Quantum bond vibrations in a C₂₆H₁₆ skeleton with six six-membered rings

In a Su–Schrieffer–Heeger model without Coulomb terms, 26 π electrons in all, each of spin ½, move on 26 carbon atoms, bonded along 1–2–3–4–5–6–7–8–9–10–11–12–13–14–1, 4–13, 6–11, 8–18–19–20–21–22–17–18, 9–15–16–17, 20–26–25–24–23–21. The one-electron matrix h has −t on each of the 31 bonds, and each t is the coordinate of its own untruncated oscillator, with the potential (t − 1)²/κ and the quantum ω. In units of an unstrained bond's hopping, κ = 0.5 and ω = 0.1. Enclose the ground energy E, counted from the free oscillators' zero-point energy.

Bounds are rounded outwards (lower ones down, upper ones up), and both terms of a bond's energy are rounded so as to lower it. The tables' gaps come from the printed numbers.

At t = 1, det(x + h) = (x − 1)(x + 1)(x²⁴ − 30x²² + 389x²⁰ − 2871x¹⁸ + 13372x¹⁶ − 41182x¹⁴ + 85369x¹² − 118771x¹⁰ + 108339x⁸ − 61637x⁶ + 19947x⁴ − 3102x² + 169). The occupied Hückel levels are −2.530, −2.362, −2.133, −1.834, −1.534, −1.479, −1.362, −1.190, −1.127, −1.000, −0.823, −0.486, −0.336, which before rounding give −36.391. A Lewis structure that doubles 1–14, 2–3, 4–13, 5–6, 7–8, 9–10, 11–12, 15–16, 17–22, 18–19, 20–26, 21–23, 24–25, at t = 1.5, gives E ≤ −13·2.5 = −32.5.

At any geometry the electrons' energy is at least −tr|X|, with X = h − μ, and tr|X| ≤ tr(A + XA⁻¹X)/2 for every matrix A > 0. That is quadratic in the t's, so H lies above a set of softened harmonic oscillators. For μ = 0 and a diagonal A, each atom adds −A/2. A bond gains −ct², with c the mean of 1/A on its two atoms, and its ground energy is −c/(1 − κc) + (ω/2)(√(1 − κc) − 1).
A = 2.1, as in McClelland's bound, gives E ≥ −26·1.05 − 31(0.625 + 0.0064) = −46.8734. Better, take A = 1.9 on the 16 atoms with two bonds and 2.3 on the ten atoms with three bonds:
seven bonds of type 2–2: c = 10/19, 1 − κc = 14/19, energy −0.7143 − 0.0071
18 bonds of type 2–3: c = 210/437, 1 − κc = 332/437, energy −0.6326 − 0.0065
six bonds of type 3–3: c = 10/23, 1 − κc = 18/23, energy −0.5556 − 0.0058
So E ≥ −(16·1.9 + 10·2.3)/2 − 7·0.7214 − 18·0.6391 − 6·0.5614 = −46.622.

From above, relaxing the bonds to t = 1 + κp, with p the bond order, moves the levels to −3.24, −3.04, −2.75, −2.37, −2.01, −1.92, −1.79, −1.56, −1.46, −1.26, −1.10, −0.69, −0.50, at an elastic cost of 5.513. From the unrounded levels, that determinant gives E ≤ −41.879, and mixing in states with one phonon and one electron–hole pair gives E ≤ −41.955 (40 ms). The unrounded levels' HOMO–LUMO gap goes from 0.671 to 0.996. The tables give upper minus lower bound relative to the upper bound's gain over Hückel, here 5.564. The choice A = |X|, with μ at the Fermi level, makes the inequality exact at one geometry. At the relaxed one its diagonal is 1.76, 1.76, 1.70, 2.06, 1.60, 2.06, 1.63, 2.01, 2.04, 1.61, 2.06, 1.60, 2.06, 1.70, 1.70, 1.70, 2.04, 2.01, 1.64, 2.05, 2.06, 1.62, 1.70, 1.76, 1.76, 1.70. The first two rows are worked above, and each later bound is a separate certificate with a full matrix A.
A | E ≥ | gap
a number | −46.8734 | 88%
by number of bonds | −46.622 | 84%
|X| with every t ≈ 1.29 | −42.277 | 5.8%
|X| at the relaxed geometry | −42.187 | 4.2%
optimized (9 ms) | −42.184 | 4.1%

At the relaxed geometry the comparison potential touches the true one and is convex, so for classical nuclei that geometry is the global minimum (to 10⁻⁶ in energy). The optimized A leaves frequencies of 0.71 to 0.88 times ω. Against the determinant it loses 0.305, 1.1% of that in the potential's minimum and 98.9% in zero-point energy, while the phonon admixture gains 0.076. Uncertified:
bonds | Hückel p | relaxed t | mean t in the lower bound
1–2 | 0.58 | 1.27 | 1.28
1–14, 2–3 | 0.74 | 1.38 | 1.38
3–4, 13–14 | 0.53 | 1.25 | 1.26
4–5, 12–13 | 0.61 | 1.31 | 1.31
4–13 | 0.48 | 1.24 | 1.24
5–6, 11–12 | 0.60 | 1.30 | 1.30
6–7, 10–11 | 0.56 | 1.27 | 1.27
6–11 | 0.47 | 1.24 | 1.23
7–8 | 0.67 | 1.35 | 1.34
8–9 | 0.49 | 1.24 | 1.24
8–18 | 0.43 | 1.20 | 1.20
9–10 | 0.65 | 1.34 | 1.33
9–15, 16–17 | 0.48 | 1.22 | 1.22
15–16 | 0.79 | 1.41 | 1.41
17–18 | 0.50 | 1.25 | 1.25
17–22 | 0.64 | 1.33 | 1.33
18–19 | 0.66 | 1.34 | 1.33
19–20 | 0.58 | 1.29 | 1.28
20–21 | 0.50 | 1.26 | 1.25
20–26 | 0.55 | 1.27 | 1.27
21–22 | 0.58 | 1.29 | 1.29
21–23 | 0.55 | 1.27 | 1.26
23–24, 25–26 | 0.73 | 1.37 | 1.37
24–25 | 0.60 | 1.29 | 1.29

one change | range of relaxed t | E ≥, relaxed A | E ≥, optimized A | E ≤ | gap
ω = 0.03 | as above | −41.972 | −41.972 | −41.903 | 1.3%
ω = 0.3 | as above | −42.802 | −42.773 | −42.085 | 12%
ω = 0.5 | as above | −43.417 | −43.341 | −42.193 | 20%
ω = 1 | as above | −44.955 | −44.689 | −42.408 | 38%
κ = 0.1 | 1.04 to 1.08 | −37.556 | −37.556 | −37.503 | 4.8%
κ = 0.2 | 1.08 to 1.16 | −38.717 | −38.717 | −38.616 | 4.5%
κ = 0.3 | 1.12 to 1.24 | −39.876 | −39.874 | −39.728 | 4.4%
κ = 1.2 | 1.42 to 2.04 | −50.254 | −50.244 | −49.785 | 3.4%
κ = 1.5 | 1.49 to 2.33 | −53.718 | −53.705 | −53.166 | 3.2%